Is there a complete gap above band 2 of a tetragonal lattice with space group P4₂/nnm?

An atom in the infinite continuum has H = −∇² + V with

V = −2 (sin x sin z − sin y sin z) + 3 cos x cos y cos z.

The coordinates are the phases bᵢ·r of the cell's reciprocal basis, so ∇² = ∂x² + ∂y² + 0.75∂z², with energies in units of ħ²b₁²/2m. Reciprocal vectors G = (h, j, l) have integer entries, and |G|² = h² + j² + 0.75l². Bound Δ = min E₃(k) − max E₂(k), over the whole Brillouin zone of the primitive cell.

Bounds are rounded outwards (lower ones down, upper ones up), and squared distances are rounded up. Percentages and bounds on Δ come from the printed numbers, unless marked “before rounding” or “by slope”.

Term by term V ≥ −(2×2 + 3×1) = −7, and subdividing the cell proves V ≥ v = −4.01. Treated as separate oscillators (uncertified), the wells give Δ ≈ 0.87.

well at (in units of π) | per primitive cell | V | curvatures κ | quanta √(2κ) | lowest level
(1/2, 3/2, 1/2) | 2 | −4.00 | 2.00, 2.00, 3.00 | 2.00, 2.00, 2.45 | −0.78
(0, 0, 1) | 4 | −3.00 | 0.147, 3.00, 5.10 | 0.542, 2.45, 3.19 | 0.09

Symmetry and time reversal leave 1/16 of the zone, a polyhedron with corners Γ = (0, 0, 0), Z = (0, 0, 1/2), X = (1/2, 0, 0), R = (1/2, 0, 1/2), M = (1/2, 1/2, 0) and A = (1/2, 1/2, 1/2), where |k|² ≤ 11/16. Plane waves up to a cutoff give upper bounds. On the rest H(k) ≥ d(G) = (|G| − |k|max)² − 4.01. If every d exceeds −0.1, subtracting Σ V|G⟩⟨G|V/(d + 0.1) over them (Schur) gives a lower matrix, whose levels below −0.1 are lower bounds at every k. Where a coarse search puts the edges, the two matrices give:

G² up to | waves | least d | E₂ at A | E₃ at M
3 | 29 | (√4 − 0.829)² − 4.01 ≈ −2.6 | ≤ −0.709, no lower bound | ≤ −0.050, no lower bound
5.75 | 81 | (√6.75 − 0.829)² − 4.01 ≈ −0.9 | ≤ −1.086, no lower bound | ≤ −0.337, no lower bound
9.75 | 147 | (√10 − 0.829)² − 4.01 ≈ 1.4 | [−1.228, −1.145] | [−0.450, −0.379]
14.75 | 277 | (√15.75 − 0.829)² − 4.01 ≈ 5.8 | [−1.1690, −1.1665] | [−0.3957, −0.3929]
20 | 455 | (√20.75 − 0.829)² − 4.01 ≈ 9.9 | [−1.16782, −1.16757] | [−0.39400, −0.39385]

With 455 waves, the symmetry points and corners show that Δ ≤ −0.393 + 1.168 = 0.775:

k | levels for V = 0 | lower bands, roughly | E₂ | E₃
Γ | 0, 3/4 (×2) | −1.32 | [−1.170, −1.168] | [−0.260, −0.259]
Z | 3/16 (×2), 19/16 (×8) | −1.25 | [−1.252, −1.250] | [−0.256, −0.255]
X | 1/4 (×2), 1 (×4) | −1.24 | [−1.239, −1.238] | [−0.248, −0.247]
R | 7/16 (×4) | −1.24 | [−1.236, −1.235] | [−0.330, −0.329]
M | 1/2 (×4) | −1.22 | [−1.223, −1.222] | [−0.394, −0.393]
A | 11/16 (×8) | −1.27 | [−1.168, −1.167] | [−0.378, −0.377]

In between, use that H(k) − |k|² is affine in k. Cut the domain into eight cells and freeze the two lowest states of each centre. Their top Ritz value is at least E₂ and convex in k, so the corners prove E₂ ≤ −1.021:

corners (worst 6 cells) | top Ritz value there
Γ, X, R, (1/4, 1/4, 1/4) | −1.021, −1.150, −1.106, −1.156
(1/4, 1/4, 1/4), X, R, A | −1.154, −1.113, −1.161, −1.022
(1/4, 1/4, 1/4), X, M, A | −1.153, −1.097, −1.140, −1.036
Γ, Z, R, (1/4, 1/4, 1/4) | −1.038, −1.171, −1.091, −1.156
(1/4, 1/4, 1/4), (1/4, 1/4, 1/2), R, A | −1.163, −1.189, −1.146, −1.066
Γ, X, (1/4, 1/4, 0), (1/4, 1/4, 1/4) | −1.071, −1.134, −1.174, −1.157

For E₃, cut the domain afresh, and in each cell add to the lower matrix a large multiple of the projector on the centre's two lowest states. That has rank two, so the least eigenvalue μ is still at most E₃. For any point c, μ − |k − c|² is concave in k, so its least value at the corners bounds the whole cell. With rounded entries this gives E₃ ≥ −0.522:

corners (worst 6 cells) | μ there | c | squared distance to c | least difference
(1/4, 1/4, 1/4), X, R, A | −0.362, −0.325, −0.358, −0.471 | (0.5, 0.33, 0.33) | 0.074, 0.191, 0.131, 0.051 | −0.522
Γ, Z, R, (1/4, 1/4, 1/4) | −0.357, −0.287, −0.434, −0.339 | (0.29, 0, 0.29) | 0.148, 0.118, 0.078, 0.066 | −0.512
Γ, X, R, (1/4, 1/4, 1/4) | −0.367, −0.284, −0.419, −0.359 | (0.28, 0, 0.28) | 0.138, 0.108, 0.085, 0.065 | −0.505
(1/4, 1/4, 1/4), X, M, A | −0.345, −0.332, −0.432, −0.427 | (0.5, 0.35, 0.24) | 0.073, 0.166, 0.066, 0.074 | −0.501
(1/4, 1/4, 1/4), (1/4, 1/4, 1/2), R, A | −0.339, −0.333, −0.355, −0.454 | (0.5, 0.35, 0.5) | 0.120, 0.073, 0.123, 0.023 | −0.478
(1/4, 1/4, 0), X, M, (1/4, 1/4, 1/4) | −0.344, −0.296, −0.464, −0.346 | (0.49, 0.42, 0.01) | 0.087, 0.177, 0.007, 0.130 | −0.476

Conversely, E₂ ≥ −1.16782 at A and E₃ ≤ −0.39385 at M, so Δ ≤ 0.77397. The slack is the distance to that, as a share of its size. Now bisect the worst cell repeatedly, each half keeping its parent's bound if that is better. Here the corner values and distances aren't rounded. For comparison, the last column uses only that √(E + 4.01) has slope at most 1 in k, with at least as many cells.

cells | max E₂ ≤ | min E₃ ≥ | Δ ≥ | slack | time | Δ ≥, by slope
3 + 3 | −0.944 | −0.638 | 0.306 | 60% | 0.6 s | −2.467
8 + 8 | −1.021 | −0.520 | 0.501 | 35% | 2.0 s | −1.727
40 + 40 | −1.140 | −0.410 | 0.730 | 5.7% | 11 s | −0.739
200 + 200 | −1.16733 | −0.39400 | 0.77333 | 0.083% | 48 s | −0.012

So 0.77333 ≤ Δ ≤ 0.77397, and the gap is complete. Before rounding, the cutoff's uncertainty in the two levels behind the upper bound makes up 60% of this interval. Discarding the cells whose bounds rule them out puts the minimum within 0.22 of M, up to symmetry. The oscillator estimate is about 1.1 times the gap.

The same proof at other depths gives:

V scaled by | max E₂ | min E₃ | Δ
0.25 | [0.456, 0.458] | [0.437, 0.438] | [−0.021, −0.018]
0.5 | [−0.020, −0.017] | [0.254, 0.257] | [0.271, 0.277]
0.75 | [−0.569, −0.568] | [−0.030, −0.028] | [0.538, 0.541]
1 | [−1.16782, −1.16733] | [−0.39400, −0.39385] | [0.77333, 0.77397]

The gap opens between 0.25 and 0.5 times this depth.